A sum of squares for the XY model on a trigonal bipyramid

Each site has a spin ½ with Pauli matrices X, Y, Z, and a string is a product of these. Enclose the lowest eigenvalue E₀ of
  (a) H = X₁X₂ + X₁X₃ + X₁X₄ + X₁X₅ + X₂X₃ + X₂X₄ + X₂X₅ + X₃X₄ + X₃X₅ + 4Y₁Y₂ + 4Y₁Y₃ + 4Y₁Y₄ + 4Y₁Y₅ + 4Y₂Y₃ + 4Y₂Y₄ + 4Y₂Y₅ + 4Y₃Y₄ + 4Y₃Y₅
  (b) H = 2X₁X₂ + 2X₁X₃ + 2X₁X₄ + 2X₁X₅ + 2X₂X₃ + 2X₂X₄ + 2X₂X₅ + 2X₃X₄ + 2X₃X₅ + Y₁Y₂ + Y₁Y₃ + Y₁Y₄ + 4Y₁Y₅ + Y₂Y₃ + Y₂Y₄ + 4Y₂Y₅ + Y₃Y₄ + 4Y₃Y₅

Bounds are rounded outwards (lower ones down, upper ones up). Unless stated otherwise, percentages come from the rounded numbers as printed.

(a) Giving each term its own lowest eigenvalue, E₀ ≥ −45. The aim is to write the energy as a constant plus squares A†A, whose means cannot be negative. H is unchanged by the site permutations (1 2 3), (1 2) and (4 5). Average the ground state over the group that these generate, and write ≃ between operators that then have equal means. Then H ≃ 3X₁X₂ + 6X₁X₄ + 12Y₁Y₂ + 24Y₁Y₄. In A†A, two strings with real coefficients leave a cross term only if they commute, and a relative factor i reverses that. Take
  A₁ = 10 + 2X₁X₂ + 2X₂X₃ + 3X₂X₄ + 2X₃X₄ + 6Y₁Y₂ − Y₁Y₃ + 6Y₁Y₄ − Y₁Y₅ + 3Y₂Y₃ + 3Y₂Y₄ + 7Y₂Y₅ + iY₁Z₂X₃ + iY₁Z₂X₄ − 3iZ₁Y₂X₄ + 3iY₁Z₃X₄ − 2iY₂Z₃X₄ + iZ₁Y₃X₄
    A₁†A₁ = 287 + 34X₁X₂ + 40X₂X₃ + 56X₂X₄ + 72X₃X₄ + 134Y₁Y₂ + 28Y₁Y₃ + 156Y₁Y₄ + 64Y₁Y₅ + 34Y₂Y₃ + 132Y₂Y₄ + 128Y₂Y₅ + 14X₁X₃ + 50X₁X₄ + 2X₁X₂X₃X₄ − 6Z₁Z₂ − 16Z₁X₂Z₃X₄ + 6X₁Z₂Z₃X₄ + 8Y₁X₂Y₃X₄ + 18Y₁X₂X₃Y₄ − 18Y₁X₂X₃Y₅ + 4Z₂Z₃ + 12Y₁Y₂X₃X₄ + 12Z₁Z₂X₃X₄ − 20Y₁X₂X₄Y₅ − 6Z₂Z₄ − 4Y₁X₃X₄Y₅ + 28Y₂X₃X₄Y₅ + 8Z₁Z₃ − 18X₁Y₂Y₃X₄ + 6Y₃Y₄ + 44Y₃Y₅ + 30Y₁Y₂Y₃Y₄ − 20Y₁Y₂Y₃Y₅ + 30Y₄Y₅ + 78Y₁Y₂Y₄Y₅ + 24Z₃Z₄ − 6Y₁Y₂Z₃Z₄ − 6X₁Y₂X₄Y₅ + 2X₁Y₃X₄Y₅ − 18Z₁Z₄ + 6Z₁Y₂Y₃Z₄ ≃ 287 + 88X₁X₂ + 178X₁X₄ + 196Y₁Y₂ + 530Y₁Y₄ + 2X₁X₂X₃X₄ + 6Z₁Z₂ + 2Z₁Z₂X₃X₄ + 2Y₁Y₂X₃X₄ + 10Y₁Y₂Y₃Y₄ + 30Y₄Y₅ + 78Y₁Y₂Y₄Y₅
  A₂ = 5 + 5Y₁Y₃ + 5Y₁Y₄ + 3Y₂Y₄ − 4Y₂Y₅ + 5Y₃Y₄
    A₂² = 125 + 100Y₁Y₃ + 100Y₁Y₄ + 30Y₂Y₄ − 40Y₂Y₅ + 100Y₃Y₄ + 30Y₁Y₂Y₃Y₄ − 40Y₁Y₂Y₃Y₅ + 30Y₁Y₂ − 40Y₁Y₂Y₄Y₅ − 24Y₄Y₅ + 30Y₂Y₃ − 40Y₂Y₃Y₄Y₅ ≃ 125 + 160Y₁Y₂ + 190Y₁Y₄ − 10Y₁Y₂Y₃Y₄ − 80Y₁Y₂Y₄Y₅ − 24Y₄Y₅
Let W = A₁†A₁ + A₂², and compare it with the energy term by term:
operator | coefficient in W | in 30H
X₁X₂ | 88 | 90
X₁X₄ | 178 | 180
Y₁Y₂ | 196 + 160 = 356 | 360
Y₁Y₄ | 530 + 190 = 720 | 720
X₁X₂X₃X₄ | 2 | 0
Z₁Z₂ | 6 | 0
Z₁Z₂X₃X₄ | 2 | 0
Y₁Y₂X₃X₄ | 2 | 0
Y₁Y₂Y₃Y₄ | 10 − 10 = 0 | 0
Y₄Y₅ | 30 − 24 = 6 | 0
Y₁Y₂Y₄Y₅ | 78 − 80 = −2 | 0
1 | 287 + 125 = 412 | 0
So 30H ≃ W − 412 + 2X₁X₂ + 2X₁X₄ + 4Y₁Y₂ − 2X₁X₂X₃X₄ − 6Z₁Z₂ − 2Z₁Z₂X₃X₄ − 2Y₁Y₂X₃X₄ − 6Y₄Y₅ + 2Y₁Y₂Y₄Y₅. As ⟨W⟩ ≥ 0 and no string's mean exceeds 1 in size, E₀ ≥ (−412 − 2 − 2 − 4 − 2 − 6 − 2 − 2 − 6 − 2)/30 = −44/3 ≥ −14.6667.

For an upper bound, take these blocks side by side (unnormalized, with Z = 1 on ↑):
  −3i|↑↑⟩ − 4|↑↓⟩ + 4|↓↑⟩ − 3i|↓↓⟩ on sites 1 and 5, with ⟨X₁⟩ = ⟨X₅⟩ = 0, ⟨Y₁⟩ = 24/25, ⟨Y₅⟩ = −24/25, ⟨X₁X₅⟩ = −7/25, ⟨Y₁Y₅⟩ = −1
  |↑↓⟩ − |↓↑⟩ on sites 2 and 3, with ⟨X₂⟩ = ⟨Y₂⟩ = ⟨X₃⟩ = ⟨Y₃⟩ = 0, ⟨X₂X₃⟩ = ⟨Y₂Y₃⟩ = −1
  |↑⟩ − i|↓⟩ on site 4, with ⟨X₄⟩ = 0, ⟨Y₄⟩ = −1
A term's mean is the product of its parts' means in the blocks. This gives ⟨H⟩ = −7/25 − 1 + 4·(24/25)·(−1) + 4·(−1) + 4·(−1) = −13.12.

Hence −14.6667 ≤ E₀ ≤ −13.12, a gap of 12% of the trial energy's depth below the spectrum's mean (at 0). Numerically (uncertified) E₀ ≈ −13.2462, so the lower bound has 92% of the slack. Of the unrounded lower bound's slack in the ground state, in shares rounded to add up, the squares in turn hold 44%, 7%, and the leftover terms 49%.

(b) Term by term, E₀ ≥ −36. H is unchanged by the site permutations (1 2 3) and (1 2). Average the ground state over the group that these generate, and write ≃ between operators that then have equal means. Then H ≃ 6X₁X₂ + 6X₁X₄ + 6X₁X₅ + 3Y₁Y₂ + 3Y₁Y₄ + 12Y₁Y₅. Take
  A₁ = 8X₂X₄ − 3X₂X₅ − 3X₃X₅ − 6Y₁Y₅ + 4Y₃Y₄ + 6iY₁X₂Z₄
    A₁†A₁ = 170 − 48X₄X₅ − 48X₂X₃X₄X₅ − 96Y₁X₂X₄Y₅ + 96Y₁Y₄ + 18X₂X₃ − 24X₂Y₃Y₄X₅ − 48Y₁Y₃Y₄Y₅ − 48Y₁X₂Y₃X₄ ≃ 170 − 48X₄X₅ − 48X₁X₂X₄X₅ − 96Y₁X₂X₄Y₅ + 96Y₁Y₄ + 18X₁X₂ − 24Y₁X₂Y₄X₅ − 48Y₁Y₂Y₄Y₅ − 48Y₁Y₂X₃X₄
  A₂ = 6 + 3X₂X₃ + 2X₂X₄ + X₂X₅ + X₃X₅ + Y₂Y₃ + 3Y₂Y₅ + Y₃Y₄ + 2Y₃Y₅ + iY₁Z₃X₄ − iY₂Z₃X₄
    A₂†A₂ = 68 + 38X₂X₃ + 24X₂X₄ + 18X₂X₅ + 18X₃X₅ + 24Y₂Y₃ + 40Y₂Y₅ + 12Y₃Y₄ + 30Y₃Y₅ + 14X₃X₄ − 2Z₂Z₃ + 6Y₁X₂Y₃X₄ + 4X₄X₅ + 4X₂X₃X₄X₅ + 8X₂Y₃X₄Y₅ − 6Z₂Z₅ + 2X₂Y₃Y₄X₅ + 2Z₂Z₃X₄X₅ − 4Z₃Z₅ + 2Y₁Y₃X₄X₅ − 2Y₂Y₃X₄X₅ + 2Y₂Y₄ − 2Y₁Y₂X₃X₄ + 6Y₂Y₃Y₄Y₅ + 4Y₄Y₅ − 4Y₁X₃X₄Y₅ + 4Y₂X₃X₄Y₅ − 2Y₁Y₂ ≃ 68 + 38X₁X₂ + 38X₁X₄ + 36X₁X₅ + 22Y₁Y₂ + 70Y₁Y₅ + 14Y₁Y₄ − 2Z₁Z₂ + 4Y₁Y₂X₃X₄ + 4X₄X₅ + 4X₁X₂X₄X₅ + 8Y₁X₂X₄Y₅ − 10Z₁Z₅ + 2Y₁X₂Y₄X₅ + 2Z₁Z₂X₄X₅ + 6Y₁Y₂Y₄Y₅ + 4Y₄Y₅
  A₃ = 4Y₃ − Y₄ + 5Y₅ − iZ₃X₄ + 2iZ₁X₅ + 2iZ₂X₅
    A₃†A₃ = 51 − 8Y₃Y₄ + 40Y₃Y₅ + 8X₃X₄ − 10Y₄Y₅ + 2Z₃Z₄ + 20Z₁Z₅ + 20Z₂Z₅ − 4Z₁Z₃X₄X₅ − 4Z₂Z₃X₄X₅ + 8Z₁Z₂ ≃ 51 − 8Y₁Y₄ + 40Y₁Y₅ + 8X₁X₄ − 10Y₄Y₅ + 2Z₁Z₄ + 40Z₁Z₅ − 8Z₁Z₂X₄X₅ + 8Z₁Z₂
Let W = A₁†A₁ + 12A₂†A₂ + 3A₃†A₃:
operator | in W | in 80H
X₁X₂ | 18 + 12·38 = 474 | 480
X₁X₄ | 12·38 + 3·8 = 480 | 480
X₁X₅ | 12·36 = 432 | 480
Y₁Y₂ | 12·22 = 264 | 240
Y₁Y₄ | 96 + 12·14 + 3·(−8) = 240 | 240
Y₁Y₅ | 12·70 + 3·40 = 960 | 960
X₄X₅ | −48 + 12·4 = 0 | 0
X₁X₂X₄X₅ | −48 + 12·4 = 0 | 0
Y₁X₂X₄Y₅ | −96 + 12·8 = 0 | 0
Y₁X₂Y₄X₅ | −24 + 12·2 = 0 | 0
Y₁Y₂Y₄Y₅ | −48 + 12·6 = 24 | 0
Y₁Y₂X₃X₄ | −48 + 12·4 = 0 | 0
Z₁Z₂ | 12·(−2) + 3·8 = 0 | 0
Z₁Z₅ | 12·(−10) + 3·40 = 0 | 0
Z₁Z₂X₄X₅ | 12·2 + 3·(−8) = 0 | 0
Y₄Y₅ | 12·4 + 3·(−10) = 18 | 0
Z₁Z₄ | 3·2 = 6 | 0
1 | 170 + 12·68 + 3·51 = 1139 | 0
So 80H ≃ W − 1139 + 6X₁X₂ + 48X₁X₅ − 24Y₁Y₂ − 24Y₁Y₂Y₄Y₅ − 18Y₄Y₅ − 6Z₁Z₄. Thus E₀ ≥ (−1139 − 6 − 48 − 24 − 24 − 18 − 6)/80 = −253/16 = −15.8125.

For an upper bound, start from the uniform mixture with Y₃Y₄ = Y₁Y₅ = Y₂Y₅ = Y₃Y₅ = −1. With c = cos θ and s = sin θ, U = exp(iθG/2) has U†PU = cP + i·sPG if P anticommutes with G. Apply U in turn for
  G = X₂Y₃Z₄, c₁ = 15/17, s₁ = 8/17
  G = X₁Y₃Z₄, c₂ = 12/13, s₂ = 5/13
  G = X₁Y₃Z₅, c₃ = 24/25, s₃ = 7/25
  G = X₂Y₃Z₅, c₄ = 24/25, s₄ = 7/25
Only products of the fixed strings have nonzero means in the starting state, so ⟨X₁X₂⟩ = ⟨X₁X₃⟩ = ⟨X₂X₃⟩ = ⟨X₃X₄⟩ = ⟨X₃X₅⟩ = 0, ⟨X₁X₄⟩ = −c₁s₂ = −75/221, ⟨X₁X₅⟩ = −s₃c₄ = −168/625, ⟨X₂X₄⟩ = −s₁c₂ = −96/221, ⟨X₂X₅⟩ = −c₃s₄ = −168/625, ⟨Y₁Y₂⟩ = c₁c₂c₃c₄ + s₁s₂s₃s₄ = 21128/27625, ⟨Y₁Y₃⟩ = c₂c₃ = 288/325, ⟨Y₁Y₄⟩ = ⟨Y₂Y₅⟩ = −c₁c₃ = −72/85, ⟨Y₁Y₅⟩ = ⟨Y₂Y₄⟩ = −c₂c₄ = −288/325, ⟨Y₂Y₃⟩ = c₁c₄ = 72/85, ⟨Y₃Y₄⟩ = −c₁c₂ = −180/221, ⟨Y₃Y₅⟩ = −c₃c₄ = −576/625. This gives ⟨H⟩ = 2·(−75/221) + 2·(−168/625) + 2·(−96/221) + 2·(−168/625) + 21128/27625 + 288/325 − 72/85 + 4·(−288/325) + 72/85 − 288/325 + 4·(−72/85) − 180/221 + 4·(−576/625) ≤ −13.2916.

Hence −15.8125 ≤ E₀ ≤ −13.2916, a gap of 19% of the trial energy's depth below the spectrum's mean (at 0). Numerically E₀ ≈ −13.9452, so the lower bound has 74% of the slack. The squares hold 10%, 43%, 6%, and the leftover terms 41%.